Charge transfer with three strictly correlated electrons on 6 sites of a triangular lattice

A finite lattice model has three electrons, at most two per site. Along two unit vectors at 60°, the sites are A (0,0), B (0,1), C (4,0), D (4,1), E (3,2), F (4,2):

  A       C
   B       D
          E F

The gate-screened pair energy 100(1/r − 1/√(r² + 9)) is rounded to w = 68, 29, 22, 6, 5, 4, 4, 2 at squared distances r² = 1, 3, 4, 13, 16, 19, 21, 28. A pair on one site has w = 100. For 0 ≤ x ≤ 0.85 the mean occupations are ρ = A x, B 0.3, C 0.85 − x, D 0.7, E 0.85 − x, F 0.3 + x. A plan is a mixture of configurations (lists of occupied sites) with these means, and V(x) is the least mean repulsion of any plan.

The pair energies are
    A   B   C   D   E   F
A 100  68   5   4   4   2
B     100   6   5   6   4
C         100  68  29  22
D             100  68  68
E                 100  68
F                     100

Lower bounds. For a potential u on the sites, let c be the least of repulsion minus summed u over the 50 configurations. Averaging over a plan gives V(x) ≥ c + Σ u_i ρ_i(x), a line of slope u_A + u_F − u_C − u_E. Each u below is optimal at the stated x, and a configuration that attains c is in brackets.
1. At x = 0, u = (0, 3, 89, 127, 96, 81) has c = 38 − 185 = −147 (ACE) and Σuρ = 271.35 − 104x, so V ≥ 124.35 − 104x.
2. At x = 0.85, u = (42, 45, 0, 45, 45, 75) has c = 74 − 162 = −88 (ABF) and Σuρ = 105.75 + 72x, so V ≥ 17.75 + 72x.
3. Lines 1 and 2 cross at x ≈ 0.61, where u = (0, 3, 45, 90, 90, 88) has c = 29 − 133 = −104 (ACF) and Σuρ = 205.05 − 47x, so V ≥ 101.05 − 47x.
4. Lines 1 and 3 cross at x ≈ 0.41, where u = (0, 3, 76, 121, 90, 88) has c = 29 − 164 = −135 (ACF) and Σuρ = 253.1 − 78x, so V ≥ 118.1 − 78x.
5. Lines 1 and 4 cross at x ≈ 0.24, where u = (0, 2, 84, 122, 90, 81) has c = 38 − 174 = −136 (ACE) and Σuρ = 258.2 − 93x, so V ≥ 122.2 − 93x.
6. Lines 1 and 5 cross at x ≈ 0.20, where u = (0, 2, 89, 127, 95, 81) has c = 38 − 184 = −146 (ACE) and Σuρ = 270.2 − 103x, so V ≥ 124.2 − 103x.
7. Lines 4 and 5 cross at x ≈ 0.27, where u = (0, 3, 83, 121, 90, 81) has c = 38 − 173 = −135 (ACE) and Σuρ = 256.95 − 92x, so V ≥ 121.95 − 92x.

Upper bounds. At both ends, and wherever the highest line changes, a plan attains it:
x = 0: 0.4 CDE + 0.3 CEF + 0.15 BCE + 0.15 BDD costs 0.4·165 + 0.3·119 + 0.15·41 + 0.15·110 = 124.35.
Lines 1 and 6, x = 0.15: 0.45 CEF + 0.3 BDD + 0.15 ACE + 0.1 CDE costs 0.45·119 + 0.3·110 + 0.15·38 + 0.1·165 = 108.75.
Lines 6 and 5, x = 2/10 = 0.2: 0.5 CEF + 0.3 BDD + 0.15 ACE + 0.05 ADD costs 0.5·119 + 0.3·110 + 0.15·38 + 0.05·108 = 103.6.
Lines 5 and 7, x = 0.25: 0.45 CEF + 0.3 BDD + 0.1 ACF + 0.1 ADE + 0.05 ACE costs 0.45·119 + 0.3·110 + 0.1·29 + 0.1·76 + 0.05·38 = 98.95.
Lines 7 and 4, x = 3.85/14 = 0.275: 0.425 CEF + 0.275 BDD + 0.15 ADE + 0.125 ACF + 0.025 BCF costs 0.425·119 + 0.275·110 + 0.15·76 + 0.125·29 + 0.025·32 = 96.65.
Lines 4 and 3, x = 17.05/31 = 0.55: 0.3 BDF + 0.25 ADF + 0.15 ACF + 0.15 ADE + 0.15 CEF costs 0.3·77 + 0.25·74 + 0.15·29 + 0.15·76 + 0.15·119 = 75.2.
Lines 3 and 2, x = 83.3/119 = 0.7: 0.4 ADF + 0.3 BDF + 0.15 ACF + 0.15 AEF costs 0.4·74 + 0.3·77 + 0.15·29 + 0.15·74 = 68.15.
x = 0.85: 0.55 ADF + 0.15 ABF + 0.15 AFF + 0.15 BDF costs 0.55·74 + 0.15·74 + 0.15·104 + 0.15·77 = 78.95.
Mixing neighbouring plans attains it in between, so V is exact throughout. Its greatest sag below its end-to-end chord is 19.77, and relative to that the largest gap was 57% with 2 lines, 22% with 3, 2.5% with 4, 0.23% with 5 and 0.12% with 6.

At a kink two potentials are optimal, so their difference stops a combination of counts n from fluctuating:
x | slope | in every optimal plan
0.15 | −104 → −103 | n(BE) = 1
0.2 | −103 → −93 | n(ABF) = 1
0.25 | −93 → −92 | n(B) − n(CD) = −1
0.275 | −92 → −78 | n(F) − n(C) = 0
0.55 | −78 → −47 | n(CD) = 1
0.7 | −47 → 72 | 87n(AB) + 32n(F) = 119
For any bias b between −47 and 72, V(x) − bx is least at x = 0.7.